Is there a complete gap above band 1 of a centred rectangular lattice with plane group c2mm?

An atom in the infinite continuum has H = −∇² + V with

V = 1.5 cos x cos y.

The coordinates are the phases bᵢ·r of the conventional cell's reciprocal basis, so ∇² = ∂x² + 0.5∂y², with energies in units of ħ²b₁²/2m. Reciprocal vectors G = (h, j) have integer entries with h + j even, and |G|² = h² + 0.5j². Bound Δ = min E₂(k) − max E₁(k), over the whole Brillouin zone of the primitive cell.

Bounds are rounded outwards (lower ones down, upper ones up), and squared distances are rounded up. Percentages and bounds on Δ come from the printed numbers, unless marked “before rounding” or “by slope”.

Term by term, V ≥ v = −(1.5×1) = −1.5. Treated as separate oscillators (uncertified), the wells give Δ ≈ 1.2.

well at (in units of π) | per primitive cell | V | curvatures κ | quanta √(2κ) | lowest level
(0, 1) | 1 | −1.50 | 0.750, 1.50 | 1.22, 1.73 | −0.03

Symmetry and time reversal leave 1/4 of the zone, a quadrilateral with corners Γ = (0, 0), (0, 1), (3/4, 0) and (1/4, 1), where |k|² ≤ 9/16. Plane waves up to a cutoff give upper bounds. On the rest H(k) ≥ d(G) = (|G| − |k|max)² − 1.5. If every d exceeds 1.2, subtracting Σ V|G⟩⟨G|V/(d − 1.2) over them (Schur) gives a lower matrix, whose levels below 1.2 are lower bounds at every k. Where a coarse search puts the edges, the two matrices give:

G² up to | waves | least d | E₁ at (0, 1) | E₂ at (0, 1)
4 | 9 | (√5.5 − 0.750)² − 1.5 ≈ 1.0 | ≤ −0.088, no lower bound | ≤ 0.447, no lower bound
9.5 | 23 | (√12 − 0.750)² − 1.5 ≈ 5.9 | [−0.13051, −0.13008] | [0.38685, 0.38753]
22 | 51 | (√24 − 0.750)² − 1.5 ≈ 15.7 | [−0.130324, −0.130323] | [0.387130, 0.387131]

With 51 waves, the symmetry points and corners show that Δ ≤ 0.388 + 0.131 = 0.519:

k | levels for V = 0 | E₁ | E₂
Γ | 0, 3/2 (×4) | [−0.345, −0.344] | [1.120, 1.121]
(1/2, 1/2) | 3/8 (×2) | [−0.224, −0.223] | [0.493, 0.494]
(0, 1) | 1/2 (×2) | [−0.131, −0.130] | [0.387, 0.388]
(3/4, 0) | 9/16 (×3) | [−0.155, −0.154] | [0.444, 0.445]

In between, use that H(k) − |k|² is affine in k. Cut the domain into six cells and freeze the lowest state of each centre. Its energy is at least E₁ and convex in k, so the corners prove E₁ ≤ −0.030:

corners | top Ritz value there
Γ, (0, 1/2), (1/8, 1/2) | −0.324, −0.253, −0.243
Γ, (1/2, 1/2), (1/8, 1/2) | −0.289, −0.103, −0.247
Γ, (3/4, 0), (1/2, 1/2) | −0.208, −0.030, −0.147
(0, 1/2), (0, 1), (1/8, 1/2) | −0.246, −0.035, −0.239
(1/8, 1/2), (0, 1), (1/4, 1) | −0.176, −0.082, −0.095
(1/8, 1/2), (1/2, 1/2), (1/4, 1) | −0.190, −0.185, −0.077

For E₂, cut the domain afresh, and in each cell add to the lower matrix a large multiple of the projector on the centre's lowest state. That has rank one, so the least eigenvalue μ is still at most E₂. For any point c, μ − |k − c|² is concave in k, so its least value at the corners bounds the whole cell. With rounded entries this gives E₂ ≥ 0.303:

corners | μ there | c | squared distance to c | least difference
Γ, (0, 1/2), (1/8, 1/2) | 1.102, 0.664, 0.630 | (1/8, 1/2) | 0.141, 0.016, 0 | 0.630
Γ, (1/2, 1/2), (1/4, 1) | 1.038, 0.445, 0.307 | (0.28, 0.93) | 0.511, 0.141, 0.004 | 0.303
Γ, (3/4, 0), (1/2, 1/2) | 1.102, 0.437, 0.420 | (0.61, 0.27) | 0.409, 0.057, 0.039 | 0.380
(0, 1/2), (0, 1), (1/16, 3/4) | 0.635, 0.325, 0.473 | (0, 1) | 0.125, 0, 0.036 | 0.325
(0, 1/2), (1/16, 3/4), (1/8, 1/2) | 0.667, 0.460, 0.639 | (1/16, 3/4) | 0.036, 0, 0.036 | 0.460
(1/8, 1/2), (0, 1), (1/4, 1) | 0.565, 0.356, 0.408 | (0.02, 1) | 0.137, 0.001, 0.053 | 0.355

Conversely, E₁ ≥ −0.13032348 at (0, 1) and E₂ ≤ 0.38713088 there too, so Δ ≤ 0.51745436. The slack is the distance to that, as a share of its size. Now bisect the worst cell repeatedly, each half keeping its parent's bound if that is better. Here the corner values and distances aren't rounded. For comparison, the last column uses only that √(E + 1.5) has slope at most 1 in k, with at least as many cells.

cells | max E₁ ≤ | min E₂ ≥ | Δ ≥ | slack | time | Δ ≥, by slope
2 + 2 | 0.046 | 0.156 | 0.110 | 79% | 10 ms | −1.722
6 + 6 | −0.030 | 0.303 | 0.333 | 36% | 46 ms | −0.915
24 + 24 | −0.116 | 0.384 | 0.500 | 3.4% | 0.2 s | −0.118
100 + 100 | −0.13032340 | 0.38713086 | 0.51745426 | 1.9×10⁻⁵% | 0.9 s | 0.311

So 0.51745426 ≤ Δ ≤ 0.51745436, and the gap is complete. Before rounding, the cutoff's uncertainty in the two levels behind the upper bound makes up 64% of this interval. Discarding the cells whose bounds rule them out puts the maximum within 0.0029 of (0, 1) and the minimum within 0.00018 of (0, 1), up to symmetry. The oscillator estimate is about 2.3 times the gap.

The same proof at other depths gives:

V scaled by | max E₁ | min E₂ | Δ
0.25 | [0.433, 0.435] | [0.452, 0.453] | [0.017, 0.020]
0.5 | [0.274, 0.275] | [0.471, 0.472] | [0.196, 0.198]
0.75 | [0.081, 0.084] | [0.435, 0.437] | [0.351, 0.356]
1 | [−0.13032348, −0.13032340] | [0.38713086, 0.38713088] | [0.51745426, 0.51745436]